Casimir bounds for spins 2 on a square prism with all its sides capped

All 12 sites have spin s = 2. H = Σ J Sᵢ·Sⱼ over 28 bonds:
J = 4 on 1–2, 1–4, 2–3, 3–4, 5–6, 5–8, 6–7, 7–8
J = 3 on 1–5, 2–6, 3–7, 4–8
J = 1 on 1–9, 1–12, 2–9, 2–10, 3–10, 3–11, 4–11, 4–12, 5–9, 5–12, 6–9, 6–10, 7–10, 7–11, 8–11, 8–12
Bound E₀, the lowest of its 2.4×10⁸ energies, by splitting H into solvable pieces.

Bounds are rounded outwards (lower ones down, upper ones up). Gaps, the slack and its shares come from the printed numbers.

If H is a sum of pieces, E₀ is at least the sum of their lowest eigenvalues. S(A) sums the spins on the sites A, so S(A)² = Σ s(s+1) + 2Σ Sᵢ·Sⱼ. Two such spins of sizes a and b, coupled to c (written a ⊗ b → c), have S(A)·S(B) = [c(c+1) − a(a+1) − b(b+1)]/2. Images are under the 16 symmetries generated by (2 4)(6 8)(9 12)(10 11), (1 2)(3 4)(5 6)(7 8)(10 12) and (1 5)(2 6)(3 7)(4 8).

Minimizing each bond, E₀ ≥ −8×4×2×(2 + 1) − 4×3×2×(2 + 1) − 16×2×(2 + 1) = −360. That would need S₁·S(2,4,5,9,12) = −5×6 = −30, below its minimum −22.

A star is a site with some of its neighbours. A linear program shares the couplings among stars:
  0.75 S₁·S(2,4,5,9) ≥ −0.75×2×(8 + 1) = −13.5 [16 images]
  0.25 S₁·S(2,4,9) ≥ −0.25×2×(6 + 1) = −3.5 [16 images]
Pairs in several pieces get their full J: 4×0.75 + 4×0.25 = 4 on 1–2; 4×0.75 = 3 on 1–5; 0.75 + 0.25 = 1 on 1–9 (and pairs equivalent by symmetry). So E₀ ≥ −16×13.5 − 16×3.5 = −272. No weights do better: ⟨Sᵢ·Sⱼ⟩ = −5 on 1–2; −4 on 1–5, 1–9 (and images) obeys all such inequalities at this energy. But it makes S(1,2,9)² = 18 + 2×(−5 − 2×4) = −8, below its minimum 0.

Adding triangles:
  1.5 S₁·S(2,4,5) ≥ −1.5×2×(6 + 1) = −21 [8 images]
  0.5 S(1,2,9)² ≥ 0 [8 images]
Pairs in several pieces get their full J: 2×1.5 + 1 = 4 on 1–2; 2×1.5 = 3 on 1–5 (and pairs equivalent by symmetry). Subtract the squares' s(s+1) terms, 12×6 = 72. So E₀ ≥ −8×21 − 72 = −240. Bicliques such as S(1,6)·S(2,5,9) gain nothing.

S(A)², S(B)² and S(A)·S(B) commute, so mixed pieces are solvable too, bonded or not:
  −0.02 S(1,2,5)·S(4,7,11) + 0.015 S(1,2,5)² + 0.005 S(4,7,11)² is least at 0 ⊗ 0 → 0: −0.02×0 + 0.015×0 + 0.005×0 = 0 [16 images]
  −0.01 S(9,10)·S(1,4,7,8) + 0.02 S(1,4,7,8)² is least at 4 ⊗ 1 → 5: −0.01×4 + 0.02×2 = 0 [8 images]
  −0.11 S(9,11)·S(1,2,3,4) + 0.275 S(1,2,3,4)² is least at 4 ⊗ 0 → 4: −0.11×0 + 0.275×0 = 0 [4 images]
  0.7 S₁·S(2,4,5,9) + 0.1 S(2,4,5,9)² is least at 2 ⊗ 7 → 5: 0.7×(−16) + 0.1×56 = −5.6 [16 images]
  −0.22 S(1,3,6)² ≥ −0.22×6×7 = −9.24 [8 images]
  −0.86 S₁·S₃ ≥ −0.86×2×2 = −3.44; likewise S₂·S₄, S₅·S₇ and S₆·S₈
Pairs in several pieces get their full J: 4×0.7 + 2×0.55 + 2×0.04 + 2×0.03 − 2×0.02 = 4 on 1–2; 2×0.55 + 4×0.2 − 8×0.02 − 2×0.44 − 0.86 = 0 on 1–3; 4×0.7 + 2×0.04 + 4×0.03 = 3 on 1–5; 4×0.2 + 2×0.04 + 2×0.03 + 2×0.01 − 4×0.02 − 2×0.44 = 0 on 1–6; 2×0.04 − 4×0.02 = 0 on 1–7; 0.7 + 2×0.2 + 2×0.01 − 0.01 − 0.11 = 1 on 1–9; 0.2 − 3×0.01 − 3×0.02 − 0.11 = 0 on 1–10 (and pairs equivalent by symmetry). Subtract the squares' s(s+1) terms, 7.12×6 = 42.72. So E₀ ≥ −16×5.6 − 8×9.24 − 4×3.44 − 42.72 = −220.

Any state's mean energy bounds E₀ from above. A collinear state with 2, 4, 5, 7 down frustrates 1–9, 1–12, 3–10, 3–11, 6–9, 6–10, 8–11, 8–12 and gives −8×16 − 4×12 − 8×4 + 8×4 = −176. In a coupled state Sᵢ acts as gᵢS(A) (projection theorem), with g = 1 at first. Joining A to B adds the energy K times the product S(A)·S(B), where K = Σ J gᵢgⱼ over the bonds between them:
  Align S(1,3,6,8) to 8: g = 1/4.
  Align S(2,4,5,7) to 8: g = 1/4.
  Align S(9,10,11,12) to 8: g = 1/4.
  S(1,3,6,8) with S(2,4,5,7), 8 ⊗ 8 → 1: product (2 − 72 − 72)/2 = −71, K = 8×4×(1/4)×(1/4) + 4×3×(1/4)×(1/4) = 2.75, energy −195.25; g scales by 1/2 and 1/2.
  S(1…8) with S(9,10,11,12), 1 ⊗ 8 → 7: product (56 − 2 − 72)/2 = −9, K = 16×1×(1/8)×(1/4) = 0.5, energy −4.5.
So E₀ ≤ −195.25 − 4.5 = −199.75, with S = 7.

method | certified E₀ | relative gap to −204.27
28 bonds | ≥ −360.00 | 76%
+ 252 stars | ≥ −272.00 | 33%
+ 16 triangles | ≥ −240.00 | 17%
+ 34 bicliques | ≥ −240.00 | 17%
56 pieces as above | ≥ −220.00 | 7.7%
best mixed pieces found on pairs, ≤ 6 connected sites, stars or bicliques (<0.1 s) | ≥ −219.33 | 7.4%
SDP, ⟨O†O⟩ ≥ 0 for O linear in the spins (9 moments, <0.1 s) | ≥ −268.37 | 31%
SDP, O quadratic (189 moments, 0.2 s) | ≥ −205.94 | 0.82%
collinear | ≤ −176.00 | 14%
coupled | ≤ −199.75 | 2.2%
matrix-product state (80 multiplets kept, S = 0, 6 s) | ≤ −204.27 | 0

Uncertified ⟨Sᵢ·Sⱼ⟩, averaged over images, in the matrix-product state (coupled state in brackets): −4.62 (−4.44) on 1–2, −4.33 (−4.44) on 1–5, −0.28 (−0.28) on 1–9. The last split's slack, −204.27 + 220 = 15.73, divides among its pieces by how far their means in that state (from unrounded correlations) exceed their minima:
piece | mean | minimum | share with images
0.7 S₁·S(2,4,5,9) + 0.1 S(2,4,5,9)² | −5.06 | −5.6 | 55%
−0.11 S(9,11)·S(1,2,3,4) + 0.275 S(1,2,3,4)² | 0.68 | 0 | 17%
−0.22 S(1,3,6)² | −9.01 | −9.24 | 12%
−0.02 S(1,2,5)·S(4,7,11) + 0.015 S(1,2,5)² + 0.005 S(4,7,11)² | 0.086 | 0 | 9%
−0.01 S(9,10)·S(1,4,7,8) + 0.02 S(1,4,7,8)² | 0.077 | 0 | 4%
−0.86 S₁·S₃ | −3.32 | −3.44 | 3%